Density-matrix bounds for carbonyl sulfide (OCS) as the C–S bond stretches, (8e, 8o)

The model geometry is linear, with these bond lengths in Å: C–O 1.16; C–S 1.56. From there C–S is set to r = 1.3, 1.56, 1.9, 2.3, 2.7, 3.1 and 3.9 Å, the pieces moving rigidly. At each point H is the Coulomb Hamiltonian of 8 electrons in the 8 natural orbitals of a ¹A₁ CASSCF/cc-pVDZ solution, with 11 inner orbitals (7 a₁, 2 b₁, 2 b₂) kept full. This finite model is defined by its integrals in double precision, and its lower bounds say nothing about the continuum.

Orbitals at 1.56 Å (C2v labels; main atomic weights):
1 (a₁): σ(C–S); S 3p 44%, C 2s 37%
2 (a₁): σ(C–O); O 2p 62%, C 2p 26%
3 (b₁), 4 (b₂): π(C–O); O 2p 75%, C 2p 21%
5 (b₁), 6 (b₂): π*(C–O, C–S); C 2p 54%, O 2p 21%, non-valence 13%
7 (a₁): σ*(C–O); C 2s 36%, O 2p 20%, C 2p 16%, non-valence 11%
8 (a₁): σ*(C–S); S 3p 42%, C 2p 24%

E(r) is H's lowest singlet eigenvalue, in millihartree (mEh) from −510.286 hartree. The correlation energy will mean its depth below the restricted Hartree–Fock solution of H that is reached from Φ, the closed-shell determinant of these orbitals with most weight in that state. How do the lower bounds hold up along this path, and do MP2 or coupled cluster fall below them?

Energy bounds are rounded outwards (lower ones down, upper ones up), and MP2, CCSD and CCSD(T) energies towards E. The bounds' gaps, and the percentages that follow, come from the printed numbers.

⟨H⟩ is linear in the one- and two-electron density matrices (the moments), so its minimum under conditions that every state obeys is a lower bound, here certified in interval arithmetic. The minimizing moments are called the optimum. With annihilators a, occupations n = a†a and their total N, ⟨B†B⟩ ≥ 0 for any linear combination B of monomials aa (D), a†a† (Q) or a†a (G). For aaa (T1) or a†aa (T2), the three-electron terms cancel in ⟨B†B + BB†⟩ ≥ 0. The moments are spin-invariant, and obey the sum rules ⟨X(N − 8)⟩ = ⟨XS_z⟩ = 0 for X = 1 or a†a.

Full CI gives the trial state Ψ (¹A₁), which is numerically exact, so the gaps below are the lower bounds' own slack.
r | natural occupations | weight of Φ | correlation energy | E ≤
1.3 Å | 1.99 1.98 1.96 1.96 0.04 0.04 0.02 0.01 | 0.95 | 120 | −7.632
1.56 Å | 1.99 1.98 1.96 1.96 0.04 0.04 0.02 0.01 | 0.94 | 134 | −134.618
1.9 Å | 1.98 1.97 1.95 1.95 0.05 0.05 0.03 0.02 | 0.93 | 151 | −104.214
2.3 Å | 1.98 1.97 1.95 1.95 0.05 0.05 0.02 0.02 | 0.93 | 155 | −55.148
2.7 Å | 1.98 1.98 1.95 1.95 0.05 0.05 0.02 0.01 | 0.93 | 151 | −32.303
3.1 Å | 1.98 1.98 1.95 1.95 0.05 0.05 0.02 0.01 | 0.93 | 149 | −22.884
3.9 Å | 1.98 1.98 1.95 1.95 0.05 0.05 0.02 0.01 | 0.93 | 148 | −16.800

Lower bounds, with each gap as a share of the correlation energy:
r | DQ | DQG | DQG+T1 | DQG+T1+T2
1.3 Å | −629 (518%) | −13.76 (5.1%) | −10.53 (2.4%) | −8.085 (0.38%)
1.56 Å | −843 (529%) | −143.96 (7.0%) | −138.48 (2.9%) | −135.193 (0.43%)
1.9 Å | −963 (569%) | −118.53 (9.5%) | −109.45 (3.5%) | −105.000 (0.52%)
2.3 Å | −973 (592%) | −71.22 (10%) | −61.08 (3.8%) | −56.027 (0.57%)
2.7 Å | −912 (583%) | −45.77 (8.9%) | −38.17 (3.9%) | −33.128 (0.55%)
3.1 Å | −869 (568%) | −34.57 (7.8%) | −28.55 (3.8%) | −23.668 (0.53%)
3.9 Å | −840 (556%) | −27.54 (7.3%) | −22.34 (3.7%) | −17.555 (0.51%)
mean seconds | 0.05 | 0.09 | 0.2 | 1.4

Next is the DQG optimum, uncertified. An eigenvalue is the least value of a condition's mean square over B with coefficients of norm 1 (– if above −10⁻⁵).
r | DQG gap | largest difference from Ψ's occupations | T1 eigenvalue | T2 eigenvalue | gap closed by T1
1.3 Å | 6.128 | 0.0033 | −0.0034 | −0.0045 | 53%
1.56 Å | 9.342 | 0.0045 | −0.0052 | −0.0068 | 59%
1.9 Å | 14.316 | 0.0071 | −0.0079 | −0.011 | 63%
2.3 Å | 16.072 | 0.0090 | −0.0090 | −0.014 | 63%
2.7 Å | 13.467 | 0.0092 | −0.0073 | −0.012 | 56%
3.1 Å | 11.686 | 0.0077 | −0.0066 | −0.011 | 52%
3.9 Å | 10.74 | 0.0075 | −0.0068 | −0.011 | 48%

At 1.56 Å, Ψ has the leading weights |22220000⟩ 0.945, |22111100⟩ 0.013, |22022000⟩ 0.0086 (digits are occupations of that point's natural orbitals, in order). The DQG optimum violates T1, for example on orbitals 1 [σ(C–S)], 5 [π*(C–O, C–S)] and 8 [σ*(C–S)]. For B = a₈↑a₅↓a₁↑ (braces are anticommutators), {B†, B} = n₁↑n₅↓n₈↑ + (1−n₁↑)(1−n₅↓)(1−n₈↑) = 1 − n₁↑ − n₅↓ − n₈↑ + n₁↑n₅↓ + n₁↑n₈↑ + n₅↓n₈↑ has the mean 0.0011 in Ψ, but −0.0016 in that optimum. Alone, this inequality gives E ≥ −143.89, closing 0.7% of the gap.

That optimum also violates T2, for example on orbitals 1 [σ(C–S)], 3 [π(C–O)] and 8 [σ*(C–S)]. For B = a†₃↓a₈↑a₁↑, {B†, B} = n₁↑(1−n₃↓)n₈↑ + (1−n₁↑)n₃↓(1−n₈↑) = n₃↓ − n₁↑n₃↓ + n₁↑n₈↑ − n₃↓n₈↑ has the mean 0.0011 in Ψ, but −0.0015 in that optimum. Alone, this inequality gives E ≥ −143.89, closing 0.7% of the gap.

At 2.3 Å, where the DQG gap is largest in mEh, Ψ has the leading weights |22220000⟩ 0.927, |22111100⟩ 0.016, |22022000⟩ 0.011. The DQG optimum violates T2, for example on orbitals 4 [π(C–O)] and 5, 6 [π*(C–O)]. Take B₁ = a†₅↓a₆↑a₄↓ and B₂ = a†₅↑a₆↑a₄↑.
rounded mean of | Ψ | DQG
{B₁†, B₁} = n₄↓(1−n₅↓)n₆↑ + (1−n₄↓)n₅↓(1−n₆↑) = n₅↓ − n₄↓n₅↓ + n₄↓n₆↑ − n₅↓n₆↑ | 0.0103 | 0.0059
{B₂†, B₂} = n₄↑(1−n₅↑)n₆↑ + (1−n₄↑)n₅↑(1−n₆↑) | 0.0033 | 0.0002
{B₁†, B₂} = −[n₆↑ + (1−n₆↑)]a†₄↓a†₅↑a₅↓a₄↑ = −a†₄↓a†₅↑a₅↓a₄↑ | −0.0023 | −0.0043
In the last column the cross term's size exceeds the Cauchy–Schwarz limit √(0.0059×0.0002) = 0.0011. For B = B₁ + 2B₂, ⟨B†B + BB†⟩ = 0.0059 + 4×0.0002 − 4×0.0043 = −0.0105, against 0.0143 in Ψ. Alone, this 2×2 block gives E ≥ −71.15, closing 0.4% of the gap.

That optimum also violates T1, for example on orbitals 1 [σ(C–O)], 3 [π(C–O)] and 5 [π*(C–O)]. Take B₁ = a₅↑a₁↓a₁↑ and B₂ = a₅↑a₃↓a₃↑.
rounded mean of | Ψ | DQG
{B₁†, B₁} = n₁↑n₁↓n₅↑ + (1−n₁↑)(1−n₁↓)(1−n₅↑) = 1 − n₁↑ − n₁↓ − n₅↑ + n₁↑n₁↓ + n₁↑n₅↑ + n₁↓n₅↑ | 0.0248 | 0.0245
{B₂†, B₂} = n₃↑n₃↓n₅↑ + (1−n₃↑)(1−n₃↓)(1−n₅↑) | 0.0018 | −0.0006
{B₁†, B₂} = [n₅↑ + (1−n₅↑)]a†₁↑a†₁↓a₃↓a₃↑ = a†₁↑a†₁↓a₃↓a₃↑ | 0.0032 | 0.0060
The last column's −0.0006 for B₂ is already impossible, and the cross term makes it worse. For B = B₁ − 3B₂, ⟨B†B + BB†⟩ = 0.0245 − 9×0.0006 − 6×0.0060 = −0.0169, against 0.0218 in Ψ. Alone, this 2×2 block gives E ≥ −71.20, closing 0.1% of the gap.

At 3.9 Å, Ψ has the leading weights |22220000⟩ 0.934, |22111100⟩ 0.016, |22022000⟩ 0.011. The DQG optimum violates T2, for example on orbitals 1 [σ(C–O)], 3, 4 [π(C–O)] and 5, 6 [π*(C–O)]. Take B₁ = a†₅↓a₆↑a₁↑, B₂ = a†₃↓a₄↑a₁↑ and B₃ = a†₁↓a₄↑a₃↑, with {B₁†, B₃} = 0.
rounded mean of | Ψ | DQG
{B₁†, B₁} = n₁↑(1−n₅↓)n₆↑ + (1−n₁↑)n₅↓(1−n₆↑) = n₅↓ − n₁↑n₅↓ + n₁↑n₆↑ − n₅↓n₆↑ | 0.0202 | 0.0183
{B₂†, B₂} = n₁↑(1−n₃↓)n₄↑ + (1−n₁↑)n₃↓(1−n₄↑) | 0.0171 | 0.0183
{B₃†, B₃} = (1−n₁↓)n₃↑n₄↑ + n₁↓(1−n₃↑)(1−n₄↑) | 0.0096 | 0.0029
{B₁†, B₂} = [n₁↑ + (1−n₁↑)]a†₃↓a†₆↑a₅↓a₄↑ = a†₃↓a†₆↑a₅↓a₄↑ | −0.0137 | −0.0148
{B₂†, B₃} = −[n₄↑ + (1−n₄↑)]a†₁↑a†₁↓a₃↓a₃↑ = −a†₁↑a†₁↓a₃↓a₃↑ | −0.0048 | −0.0070
For B = B₁ + B₂ + B₃, the last column gives ⟨B†B + BB†⟩ = 0.0183 + 0.0183 + 0.0029 − 2×0.0148 − 2×0.0070 = −0.0041, against 0.0099 in Ψ. Alone, this 3×3 block, the better of two tried, gives E ≥ −27.47, closing 0.7% of the gap.

MP2, CCSD (iterated from the CISD amplitudes) and CCSD(T) are floating-point values for the same H, on the restricted Hartree–Fock solution that Φ relaxes to.
r | HOMO–LUMO gap (hartree) | MP2 | CCSD | CCSD(T)
1.3 Å | 1.07 | −6.66 | −6.24 | −6.91
1.56 Å | 1.03 | −132.70 | −132.67 | −133.74
1.9 Å | 0.95 | −100.9 | −101.3 | −103.14
2.3 Å | 0.91 | −53.19 | −51.6 | −54.01
2.7 Å | 0.91 | −31.55 | −28.6 | −31.19
3.1 Å | 0.91 | −22.37 | −19.2 | −21.80
3.9 Å | 0.90 | −16.28 | −13.1 | −15.75
All the values shown lie above the upper bounds, and so above E.

One point's lower bound and another's upper bound enclose E(3.9 Å) − E(1.56 Å), which the trial energies put at 117.818.
conditions | at least | at most | width over that
DQG | −27.54 − (−134.618) = 107.078 | −16.800 − (−143.96) = 127.16 | 17%
DQG+T1 | −22.34 − (−134.618) = 112.278 | −16.800 − (−138.48) = 121.68 | 8.0%
DQG+T1+T2 | −17.555 − (−134.618) = 117.063 | −16.800 − (−135.193) = 118.393 | 1.1%
DQG proves that 1.56 Å is the lowest of these points in this orbital space, whereas DQ cannot rule out 1.3 Å, 1.9 Å, 2.3 Å, 2.7 Å, 3.1 Å or 3.9 Å.